Electrons at fillings 1/4, 2/5 and 5/7 of bilayer graphene's N = 2 Landau level, with softened Coulomb repulsion

Spin-polarized electrons on the infinite plane are confined to bilayer graphene's N = 2 Landau level, with ν particles per flux quantum. Lengths are in magnetic lengths ℓ, and energies in e²/ℓ. The Coulomb law is softened over a length 0.5. The pair potential is v(r) = 1/√(r² + 0.25), with transform v̂(k) = 2π exp(−0.5k)/k. The level's form factor is F = 1 − (1/2)x + (1/16)x², with x = k². We bound ε, the least interaction energy per particle less the uniform mean field, in this projected model.

Bounds are rounded outwards: lower ones and their terms down, and upper ones (the trial states' energies) up. Gaps and percentages come from the printed numbers.

The guiding centres Rⱼ have a structure factor s = ⟨|Σⱼ exp(ik·Rⱼ)|²⟩/N ≥ 0, averaged over angles and without the mean density's peak. Write x = k² and [f] = ∫s f exp(−x/2) dx. A particle has on average aₘ = 2ν − 2(−1)ᵐ + [Lₘ] ≥ 0 partners of relative angular momentum m, with Laguerre's Lₘ(x). The statistics make aₘ = 0 for even m. Pairs of holes can't be negative in number either, so aₘ ≥ 8 − 4/ν for odd m. With U = (1 − (1/2)x + (1/16)x²)² v̂/(4π), ε = ε₀ + [U]/2, where ε₀ = −½∫U exp(−x/2) dx = −0.28765, rounded down. Since s ≥ 0, any W ≤ U has [W] ≤ [U]. A certificate is a W whose moment the constraints bound from below. Interval arithmetic proves each inequality for all x > 0.

Those are the pair constraints. For three-fermion operators O, ⟨O†O + OO†⟩ ≥ 0 gives matrix conditions on the same unknowns. T2 is for a pair with odd m and a hole with angular momentum j about it, up to some m + j. Its diagonal is aₘ/4 + [ψ] ≥ 1, where ψ = 2(i!/(i + l)!) xˡ Lᵢ⁽ˡ⁾(x)² exp(−x/2), i = min(m, j) and l = |m − j|. T1 is for three particles, up to some total angular momentum, and starts with 3a₁ + a₃ ≥ 16 − 16/(3ν).

ν = 1/4.
W = 0.081L₀ + 0.0458L₁ + 0.0243L₂ + 0.0082L₃ + 0.0046L₄ + 0.0012L₅ = 0.1651 − 0.1434x + 0.0885x²/2 − 0.0386x³/6 + 0.0106x⁴/24 − 0.0012x⁵/120 ≤ U

x | 0.5 | 1 | 1.9 | 4 | 6.6 | 10 | 15.5
U | 0.2911 | 0.0960 | 0.0138 | 0 | 0.0096 | 0.1647 | 1.212
W | 0.1037 | 0.0599 | 0.0138 | −0.0094 | 0.0094 | 0.1394 | 1.163

So [W] = 0.1094 − 0.3302ν + 0.0458a₁ + 0.0082a₃ + 0.0012a₅, and ε ≥ −0.28765 + 0.01342 = −0.27423.

ν = 2/5.
W = 0.0252L₀ + 0.01193L₁ + 0.00639L₂ + 0.00127L₄ − 0.00028L₆ = 0.04451 − 0.02811x + 0.00981x²/2 + 0.00052x³/6 − 0.00293x⁴/24 + 0.00168x⁵/120 − 0.00028x⁶/720 ≤ U

x | 0.5 | 1 | 2.6 | 4 | 6.1 | 10 | 16.5
U | 0.2911 | 0.0960 | 0.0021 | 0 | 0.0045 | 0.1647 | 1.540
W | 0.0317 | 0.0213 | 0.0021 | −0.0024 | 0.0044 | 0.1309 | 1.531

So [W] = 0.0413 − 0.08902ν + 0.01193a₁, and ε ≥ −0.28765 + 0.00284 = −0.28481.

ν = 5/7.
W = 0.049L₀ + 0.0261L₁ + 0.0127L₂ + 0.002L₃ + 0.0019L₄ + 0.0004L₅ = 0.0921 − 0.0671x + 0.0341x²/2 − 0.0136x³/6 + 0.0039x⁴/24 − 0.0004x⁵/120 ≤ U

x | 0.5 | 1 | 2.2 | 4 | 7.8 | 10 | 15 | 20.1
U | 0.2911 | 0.0960 | 0.0066 | 0 | 0.0361 | 0.1647 | 1.065 | 3.111
W | 0.0625 | 0.0399 | 0.0065 | −0.0104 | 0.0356 | 0.1511 | 0.9672 | 2.813

So [W] ≥ 0.00702 + 0.0261(a₁ − 12/5) + 0.002(a₃ − 12/5) + 0.0004(a₅ − 12/5), and ε ≥ −0.28765 + 0.00351 = −0.28414.

Upper bounds come from Hartree–Fock states. Uniform occupation gives νε₀, and each density wave adds its direct energy less its exchange.

State | ν = 1/4 | ν = 2/5 | ν = 5/7
uniform occupation | −0.0719 | −0.1150 | −0.2054
stripes | −0.2231 (period 5.2) | −0.2440 (period 4.7) | −0.2644 (period 5)
triangular Wigner crystal | −0.2511 | −0.2569 | −0.2740 (of holes)
triangular crystal of 2-particle bubbles | −0.2162 | −0.2506 | −0.2641 (of holes)
triangular crystal of 3-particle bubbles | −0.1676 | −0.2330 | −0.2481 (of holes)
triangular crystal of 4-particle bubbles | −0.1166 | −0.2101 | −0.2309 (of holes)

Optimized lower bounds follow, first from the pair constraints up to a given m, and last with one group of them left out.

Constraints | ν = 1/4 | ν = 2/5 | ν = 5/7 | Time
s ≥ 0 alone | −0.2877 | −0.2877 | −0.2877 | –
m ≤ 1 | −0.2864 | −0.2876 | −0.2874 | 0.03 s
m ≤ 3 | −0.2768 | −0.2859 | −0.2845 | 0.07 s
m ≤ 5 | −0.2741 | −0.2851 | −0.2841 | 0.05 s
m ≤ 7 | −0.2741 | −0.2848 | −0.2838 | 0.05 s
m ≤ 11 | −0.2737 | −0.2847 | −0.2837 | 0.08 s
m ≤ 15 | −0.2732 | −0.2847 | −0.2836 | 0.1 s
m ≤ 19 | −0.2732 | −0.2847 | −0.2836 | 0.1 s
pairs and T1 to 15 | −0.2732 | −0.2844 | −0.2836 | 0.3 s
pairs and T2 to 4 | −0.2732 | −0.2847 | −0.2836 | 0.2 s
pairs and T2 to 10 | −0.2718 | −0.2807 | −0.2827 | 0.6 s
pairs and T1 to 15 and T2 to 16 | −0.2680 | −0.2788 | −0.2814 | 1.5 s
m ≤ 19 without the statistics' zeros | −0.2736 | −0.2849 | −0.2839 | –
m ≤ 19 without aₘ ≥ 0 | −0.2873 | −0.2874 | −0.2836 | –
m ≤ 19 without hole pairs | – | – | −0.2875 | –

With gaps relative to the best trial state's gain over uniform occupation:
At ν = 1/4, −0.2680 ≤ ε ≤ −0.2511 (9.4%); T1 and T2 close 24% of the gap that pairs leave.
At ν = 2/5, −0.2788 ≤ ε ≤ −0.2569 (15%); T1 and T2 close 21% of the gap that pairs leave.
At ν = 5/7, −0.2814 ≤ ε ≤ −0.2740 (11%); T1 and T2 close 23% of the gap that pairs leave.

The first amplitudes at the relaxations' optima are uncertified, and 0 means under 0.0005.

m | 1 | 3 | 5 | 7
pseudopotential Vₘ | 0.413 | 0.292 | 0.230 | 0.193
ν = 1/4: aₘ with pair constraints | 0 | 0 | 0.60 | 5.27
with T1 and T2 | 0 | 0.17 | 1.91 | 0.65
in the best trial state | 0.06 | 0.54 | 1.42 | 1.78
ν = 2/5: aₘ with pair constraints | 0 | 2.79 | 1.03 | 4.16
with T1 and T2 | 0.13 | 2.71 | 1.81 | 0.97
in the best trial state | 0.59 | 2.01 | 2.12 | 1.28
ν = 5/7: aₘ with pair constraints | 2.40 | 2.40 | 3.49 | 3.83
with T1 and T2 | 2.40 | 2.72 | 3.14 | 2.70
in the best trial state | 2.45 | 2.76 | 3.12 | 3.10